Sturmian bounds for LiH₈¹⁰⁺ as a centred octagon

Nucleus 1 (charge 3) is at (0,0,0); nuclei 2–9 (charge 1) are at height z = 0, 2 from the z axis, at azimuths 0°, 45°, …, 315°. They are held fixed. An electron in ℝ³, at distances r₁, …, r₉ from them, has H = −½Δ − 3/r₁ − 1/r₂ − … − 1/r₉ in atomic units. We enclose its ground energy E.

Bounds are rounded outwards (lower ones down, upper ones up), and the ratios Mv/v up for E's lower bound and down for its upper one. Gaps and percentages of −E come from the printed bounds.

The point group D₈h makes the sites within {2–9} equivalent. The table gives the distances Rᵢⱼ, the potential of the other charges Zⱼ, and ⟨H⟩ (rounded up) in each nucleus's own 1s orbital. Distances, overlaps and matrices are shown rounded, but used unrounded.
site | to 1 | to 2–9 | Σ Zⱼ/Rᵢⱼ | 1s energy
1 | – | 2 (×8) | 4.00 | −8.49
2 | 2 | 1.53 (×2), 2.83 (×2), 3.70 (×2), 4 | 4.30 | −4.55
Site 1 gives E ≤ −8.49, and merging all 11 units of charge gives E ≥ −60.5.

In the inner product of −½Δ + k²/2, k/rᵢ = Σₙ Pᵢₙ/n, where Pᵢₙ projects on the n² Sturmians of shell n about site i (hydrogen orbitals, all with exponent k). So H ≥ −k²/2 exactly when K = Σ ZᵢPᵢₙ/n is at most k (Birman–Schwinger). Past shell N, replacing 1/n by 1/(N+1) raises K and gives a lower bound on E, while replacing it by 0 gives an upper bound. As Σₙ Pᵢₙ = 1, either leaves a finite matrix.

For N = 1, K ≤ 5.5 + ½Σ ZᵢPᵢ₁, and that sum's nonzero eigenvalues are those of Mᵢⱼ = S(Rᵢⱼ)Zⱼ, with the overlap S(R) = (1+kR)e^(−kR). For a positive v, the top one lies between the least and greatest (Mv)ᵢ/vᵢ (Collatz–Wielandt). At k = 7.1, S(1.53) = 0.00023 and the rest are under 0.0005. With v = 1 the greatest ratio is 3.001. So K ≤ 5.5 + 3.001/2 ≤ 7.1, and E ≥ −25.205.
For the upper bound, K ≥ Σ ZᵢPᵢ₁. At k = 2.95, S(1.53) = 0.060, S(2) = 0.019, S(2.83) = 0.0022 and the rest are under 0.0005. With v = 1 on {1} alone the least ratio is 3.000. So K reaches 3.000 ≥ 2.95, and E ≤ −4.35125.

For N = 2, K ≤ 11/3 + Σ Zᵢ(2Pᵢ₁/3 + Pᵢ₂/6). The ground state is positive, hence symmetric, which leaves 5 functions: the 1s, the 2s and the 2p that points away from the centroid, each summed over equivalent sites and divided by the root of their number. With w = kR, overlaps along a bond are e^(−w) times −2w²/3 (1s, 2s), 1+w−2w²/3+w³/3 (2s, 2s), 2w(1+w)/3 (1s, facing 2p), w(1+w−w²)/3 (2s, facing 2p), 1+w−w³/3 (parallel 2pσ) and 1+w+w²/3 (2pπ). At k = 5.7, let G be the Gram matrix, and d be 5.7 − 11/3 divided by 2Zᵢ/3 or Zᵢ/6. Then G ≤ diag(d) proves K ≤ k.
G | 1s on 1 | 2s on 1 | 1s on 2–9 | 2s on 2–9 | 2p on 2–9 | d
1s on 1 | 1.000 | 0.000 | 0.0004 | −0.003 | −0.003 | 61/60
2s on 1 | 0.000 | 1.000 | −0.003 | 0.013 | 0.014 | 61/15
1s on 2–9 | 0.0004 | −0.003 | 1.003 | −0.017 | −0.007 | 3.05
2s on 2–9 | −0.003 | 0.013 | −0.017 | 1.059 | 0.024 | 12.2
2p on 2–9 | −0.003 | 0.014 | −0.007 | 0.024 | 1.020 | 12.2
diag(d) − G has the positive pivots 0.0167, 3.07, 2.05, 11.1 and 11.2, so E ≥ −16.245.

More shells, with k tuned, give these bounds in interval arithmetic. Only functions invariant under D₈h are needed, as the ground state is positive.
N | functions | tail 11/(N+1) | lower | upper | gap/(−E) | time
1 | 2 | 11/2 | −24.6 | −4.5 | 237% | 10 ms
2 | 5 | 11/3 | −16.1 | −4.6 | 136% | 10 ms
3 | 11 | 11/4 | −12.6 | −5.2 | 87% | 10 ms
4 | 19 | 11/5 | −10.7 | −6.1 | 54% | 10 ms
6 | 46 | 11/7 | −9.15 | −7.73 | 17% | 20 ms
8 | 90 | 11/9 | −8.78 | −8.15 | 7.4% | 30 ms
12 | 251 | 11/13 | −8.60 | −8.37 | 2.7% | 80 ms
16 | 536 | 11/17 | −8.55 | −8.44 | 1.3% | 0.3 s
20 | 983 | 11/21 | −8.526 | −8.468 | 0.68% | 1.4 s
From N = 12 to 20 the gap falls like N^−2.7. At N = 20 the printed upper bound still doesn't beat site 1's single orbital, −8.49. An uncertified Ritz calculation in 396 Gaussians gives −8.502.

A cut only misprices the weight beyond it. Here, uncertified, are the N = 20 trial state's weights ⟨Pᵢₙ⟩ in percent, the Gaussians' ⟨1/rᵢ⟩ = −∂E/∂Zᵢ, and the same derivative of the N = 2 lower bound.
site | n=1 | 2 | 3 | 4 | 5 | 6 | 7 | 8 | n>8 | ⟨1/rᵢ⟩ | at N=2
1 | 89.5 | 10.0 | 0.5 | <0.1 | <0.1 | <0.1 | <0.1 | <0.1 | <0.1 | 3.00 | 5.67
2 | <0.1 | 0.2 | 2.2 | 9.8 | 22.4 | 23.6 | 11.9 | 7.1 | 22.8 | 0.501 | 1.89
So ⟨−½Δ⟩ ≈ −8.502 + 3×3.00 + 8×0.501 ≈ 4.5. Cutting only some sites from 16 shells to 2 drops the lower bound from −8.544 to −16.06 for {2–9} (89% of −E) and −8.545 for {1} (0.012%).

Taking one nucleus away, with the others fixed, releases its repulsion less the rise in E:
removed | N | new E | repulsion lost | net energy released
1 | 16 | [−3.6912, −3.6870] | 12 | [7.161, 7.224]
2 | 10 | [−8.14, −7.82] | [4.304, 4.305] | [3.59, 3.98]
Losing nucleus 1 provably releases most among these.